A random-field ferromagnet on the diamond lattice, repeating every 24 sites

The infinite diamond lattice has sites (0,0,0), (1,1,1), repeated with periods (2,2,0), (2,0,2) and (0,2,2), with metric R² = x² + y² + z². Spins σ = ±1 have H = −Σ J σσ′ − Σ η σ, with bonds on the pairs at R² = 3. The couplings have periods (6,6,0), (4,0,4) and (0,4,4). A cell's sites are a (0,0,0), b (2,2,0), c (4,4,0), d (1,1,1), e (3,3,1), f (5,5,1), g (2,0,2), h (0,2,2), i (4,2,2), j (2,4,2), k (6,4,2), l (4,6,2), m (3,1,3), n (1,3,3), o (5,3,3), p (3,5,3), q (7,5,3), r (5,7,3), s (2,2,4), t (4,4,4), u (6,6,4), v (3,3,5), w (5,5,5), x (7,7,5). Two letters name a bond, which may cross into the next cell. Unless listed, J = 1 and η = 0.

Sample 1: η = −1 on b, v; η = 1 on a, o, p, w, x; η = −2 on n; η = 2 on q, u; η = −3 on r; η = 3 on d, e; η = −4 on f, j; η = 4 on g, i, k, m.
Sample 2: η = −1 on g, i, s; η = 1 on m; η = −2 on k; η = 2 on f, r; η = 3 on u, v; η = −4 on o.
Sample 3: η = −1 on d, j; η = 1 on b, c, n; η = 2 on f, h, r, v; η = −3 on q, x; η = 3 on e, u; η = −4 on i, w; η = 4 on k.
Sample 4: η = −1 on l, m, o; η = 1 on i; η = −2 on q, r, s; η = 2 on f, g, k, w; η = −3 on c, u, v; η = 3 on a, e; η = −4 on j, n; η = 4 on h.

Bound each sample's ground-state energy per cell, E₀, over all configurations of the infinite lattice.

Per cell, E = −S + 2W, where S is the sum of the strengths |J| and |η|, and W is that sum over the broken (positive) terms. A path of bonds between opposite fields, written [a…b], must break a bond or an end's field. If such paths are weighted so that those through each term add to at most its strength, their total weight is at most W. Those tried here repeat no letter and have at most 6 terms.

Sample 1 has S = 94. Its shortest candidates have 3 terms ([af], [an], [bd], [be], [bo], [bp], [ej], [fk], [gv], [jp], [jw], [ru]), and the best weights give W ≥ 8. Breaking ej, fk, gv, jw, ru, a, b, p in every cell (a single letter is a field) would pay for these, but gives [dhn] no break. Allowing up to 4, 5 terms (55, 170 candidates) gives 14, 15.
The certificate puts weight 1 on [an], [bd], [ej], [fk], [gv], [jw], [ru], [daf], [ecr], [flx], [fcq], [msn], [plr], [dhnj], [jpbo]. So E₀ ≥ −94 + 2·15 = −64.
Setting σ = +1 on the whole cell breaks b, f, j, n, r, v, so W = 15 and E₀ = −64. The shortest paths proved 53% of W.

Sample 2 has S = 68. Its shortest candidates have 3 terms ([fk], [gm], [gv], [im], [ms], [sv]), and the best weights give W ≥ 4. Breaking fk, gv, sv, m in every cell would pay for these, but gives [gqu] no break. Allowing up to 4, 5, 6 terms (14, 66, 138 candidates) gives 8, 8, 9.
The certificate puts weight 1 on [fk], [gv], [sv], [iwu], [kxu], [mio], [otv], [okqu], [obdhr]. So E₀ ≥ −68 + 2·9 = −50.
Setting σ = +1 on the whole cell breaks g, i, k, o, s, so W = 9 and E₀ = −50. The shortest paths proved 44% of W.

Sample 3 has S = 85. Its shortest candidates have 3 terms ([bd], [cq], [dh], [ei], [ej], [jn], [kq], [kx], [qu], [uw], [ux]), and the best weights give W ≥ 9. Breaking cq, ei, kq, kx, qu, uw, ux, d, j in every cell would pay for these, but gives [boi] no break. Allowing up to 4, 5 terms (45, 130 candidates) gives 13, 14.
The certificate puts weight 1 on [cq], [dh], [ei], [jn], [kx], [kq], [qu], [ux], [uw], [ejw], [iok], [rlx], [vtw], [imgv]. So E₀ ≥ −85 + 2·14 = −57.
Setting σ = −1 only on i, w breaks ei, im, io, jw, tw, uw, d, j, q, x, so W = 14 and E₀ = −57. The shortest paths proved 64% of W.

Sample 4 has S = 93. Its shortest candidates have 3 terms ([am], [an], [ce], [cf], [ej], [fl], [gm], [gq], [gv], [hn], [hr], [hv], [im], [io], [jw], [ko], [kq], [uw]), and the best weights give W ≥ 15. Breaking an, ce, cf, ej, fl, gq, gv, hn, hr, hv, jw, kq, uw, m, o in every cell would pay for these, but gives [ams] no break. Allowing up to 4, 5 terms (65, 196 candidates) gives 18, 19.
The certificate puts weight 1 on [an], [cf], [ce], [ej], [gm], [gq], [hn], [hv], [hr], [kq], [uw], [ams], [afl], [fko], [iwj], [kxs], [vtw], [ebpj], [hdgv]. So E₀ ≥ −93 + 2·19 = −55.
Setting σ = −1 on the whole cell breaks a, e, f, g, h, i, k, w, so W = 19 and E₀ = −55. The shortest paths proved 79% of W. A ground state can break terms with spare strength only at zero density, and here these are ad, bd, bo, cq, cr, ei, im, io, jn, lp, lr, lx, ns, ot, pt, qu, ru, sv, ux, c, j, n, r, u.

All this took 0.2 s, with the cell's paths already listed.